Building a superpotential for the field of a Gaussian charge, one function at a time

In the continuum in three dimensions, H = −½∇² + V(r) in atomic units, with V(r) = −erf(0.5r)/r. Bound the lowest level E with ℓ = 0 and with ℓ = 1 by factorizing H. Errors are relative to the binding energy.

Bounds are rounded outwards (lower ones down, upper ones up). Errors come from the printed numbers, unless stated otherwise.

For ℓ = 0 and any φ(r), let A = d/dr − 1/r + φ. On reduced radial functions H = ½A†A + L, where L = V + ½(φ′ + 2φ/r − φ²), so E ≥ inf L (Barta), as A†A ≥ 0. If the solution of Au = 0 has a finite norm and energy, it gives the upper bound ⟨L⟩. Maximizing inf L is a convex problem. Of 27 candidate terms, each step adds the one that does best and can be rounded and proved in interval arithmetic, with near ties going to the shorter formula. A few of the others, picked by rank, are compared with it, using unrounded and uncertified optima. The tables give each step's bounds, L at a few radii, and the time to round and prove the lower bound. Errors are measured from the middle of the node count's interval.

1. Alone, r/(25 + r²) leaves an error of 1.8%. Using r e^(−0.2r) instead would make it 2.2 times as large, and using r e^(−0.04r²) instead would make it 3.9 times as large. With φ = 5.39r/(25 + r²), L = −erf(0.5r)/r + 8.085/(25 + r²) − 19.91605r²/(25 + r²)² ≥ −0.2413, tightest at r ≈ 0 and 3.9. Here u = r (25 + r²)^(−2.695).
2. Adding r/√(4 + r²) removes 33% of the error. That gain would be 96% as large with r e^(−0.25r²), 74% with 1/(10 + r) and 56% with 1/r. With φ = 5r/(25 + r²) + 0.034r/√(4 + r²), L = −erf(0.5r)/r + 0.051/√(4 + r²) − 0.000578r²/(4 + r²) + 7.5/(25 + r²) − 0.017r²/(4 + r²)^(3/2) − 0.17r²/((25 + r²)√(4 + r²)) − 17.5r²/(25 + r²)² ≥ −0.2399, tightest at r ≈ 1.3 and 3.5. Here u = r (25 + r²)^(−5/2) exp(−0.034√(4 + r²)).
3. Adding r/(4 + r²) removes 78% of the error. That gain would be 88% as large with r e^(−0.04r²), under 1% with 1/√r and under 1% with a constant. With φ = 1.8r/(25 + r²) + 0.5r/√(4 + r²) − 0.417r/(4 + r²), L = −erf(0.5r)/r + 0.75/√(4 + r²) − 0.6255/(4 + r²) − 0.125r²/(4 + r²) + 2.7/(25 + r²) − 0.0415r²/(4 + r²)^(3/2) − 0.9r²/((25 + r²)√(4 + r²)) + 0.3300555r²/(4 + r²)² + 0.7506r²/((25 + r²)(4 + r²)) − 3.42r²/(25 + r²)² ≥ −0.2377, tightest at r ≈ 2.1 and 4.9.
4. Adding r e^(−0.5r) removes 46% of the error. That gain would be 18% as large with r e^(−0.01r²). With φ = 0.5r/(25 + r²) + 0.686r/√(4 + r²) − 0.91r/(4 + r²) + 0.1121r e^(−0.5r), φ′ = 0.5/(25 + r²) − r²/(25 + r²)² + 2.744/(4 + r²)^(3/2) + 0.91(2 + r)(r − 2)/(4 + r²)² + 0.05605(2 − r)e^(−0.5r) and L ≥ −0.23741, tightest at r ≈ 1.3, 2.4 and 5.1.

A validated node count gives −0.237075280 < E < −0.237075278.
step | lower | error | upper | error | L(0.5) | L(1.6) | L(2.8) | L(4.5) | L(8) | time
1 | −0.2413 | 1.8% | −0.23642 | 0.28% | −0.2403 | −0.2376 | −0.2387 | −0.2402 | −0.1951 | 20 ms
2 | −0.2399 | 1.2% | −0.23630 | 0.33% | −0.2391 | −0.2397 | −0.2396 | −0.2377 | −0.1933 | 40 ms
3 | −0.2377 | 0.26% | −0.237064 | 0.0048% | −0.23698 | −0.23738 | −0.23722 | −0.23753 | −0.22890 | 80 ms
4 | −0.23741 | 0.14% | −0.23707439 | 0.00037% | −0.22870 | −0.23732 | −0.23735 | −0.23730 | −0.23557 | 80 ms

Refitting without one term multiplies the final unrounded error by 18 (r/(25 + r²)), 9.4 (r/√(4 + r²)), 8.4 (r/(4 + r²)) and 1.9 (r e^(−0.5r)). At step 4 the dual optimum (uncertified), the lowest-energy distribution that these terms can't rule out, puts probabilities 0.214, 0.464 and 0.322 at r ≈ 1.28, 2.49 and 5.05. Its ⟨r⟩ ≈ 3.06 and ⟨V⟩ ≈ −0.342 compare with the true 3.04 and −0.342.

For ℓ = 1, L = V + ½(φ′ + 4φ/r − φ²).

1. Alone, r/√(4 + r²) leaves an error of 2.1%. Using r e^(−0.2r) instead would make it 3.1 times as large, and using r/(25 + r²) instead would make it 4.0 times as large. With φ = 0.479r/√(4 + r²), L = −erf(0.5r)/r + 1.1975/√(4 + r²) − 0.1147205r²/(4 + r²) − 0.2395r²/(4 + r²)^(3/2) ≥ −0.1162, tightest at r ≈ 3.5. Here u = r² exp(−0.479√(4 + r²)).
2. Adding r e^(−0.25r²) removes 84% of the error. That gain would be 29% as large with r/(25 + r²). With φ = 0.473r/√(4 + r²) − 0.041r e^(−0.25r²), L = −erf(0.5r)/r + 1.1825/√(4 + r²) − 0.1118645r²/(4 + r²) − 0.2365r²/(4 + r²)^(3/2) − 0.1025e^(−0.25r²) + 0.01025r²e^(−0.25r²) + 0.019393r²e^(−0.25r²)/√(4 + r²) − 0.0008405r²e^(−0.5r²) ≥ −0.11417, tightest at r ≈ 4.9. Here u = r² exp(−0.473√(4 + r²) − 0.082e^(−0.25r²)).
3. Adding r e^(−0.01r²) removes 37% of the error. That gain would be 86% as large with r/(100 + r²). With φ = 0.466r/√(4 + r²) − 0.036r e^(−0.25r²) + 0.00158r e^(−0.01r²), φ′ = 1.864/(4 + r²)^(3/2) + 0.018(r² − 2)e^(−0.25r²) + 0.0000316(50 − r²)e^(−0.01r²) and L ≥ −0.11402, tightest at r ≈ 2.3, 4.6 and 8.7.

A validated node count gives −0.113769794 < E < −0.113769792.
step | lower | error | upper | error | L(1) | L(3.3) | L(5.3) | L(8.1) | L(10) | time
1 | −0.1162 | 2.1% | −0.113680 | 0.079% | −0.0293 | −0.1160 | −0.1147 | −0.1151 | −0.1155 | 30 ms
2 | −0.11417 | 0.35% | −0.11376887 | 0.00081% | −0.1008 | −0.11312 | −0.11412 | −0.11388 | −0.11391 | 50 ms
3 | −0.11402 | 0.22% | −0.1137685 | 0.0011% | −0.0961 | −0.11359 | −0.11395 | −0.11400 | −0.11393 | 80 ms

At step 3 the dual optimum (uncertified), the lowest-energy distribution that these terms can't rule out, puts probabilities 0.127, 0.552 and 0.321 at r ≈ 2.31, 4.60 and 8.62. Its ⟨r⟩ ≈ 5.60 and ⟨V⟩ ≈ −0.206 compare with the true 5.67 and −0.206.

These factorizations alone put the excitation energy between 0.12305 and 0.12365.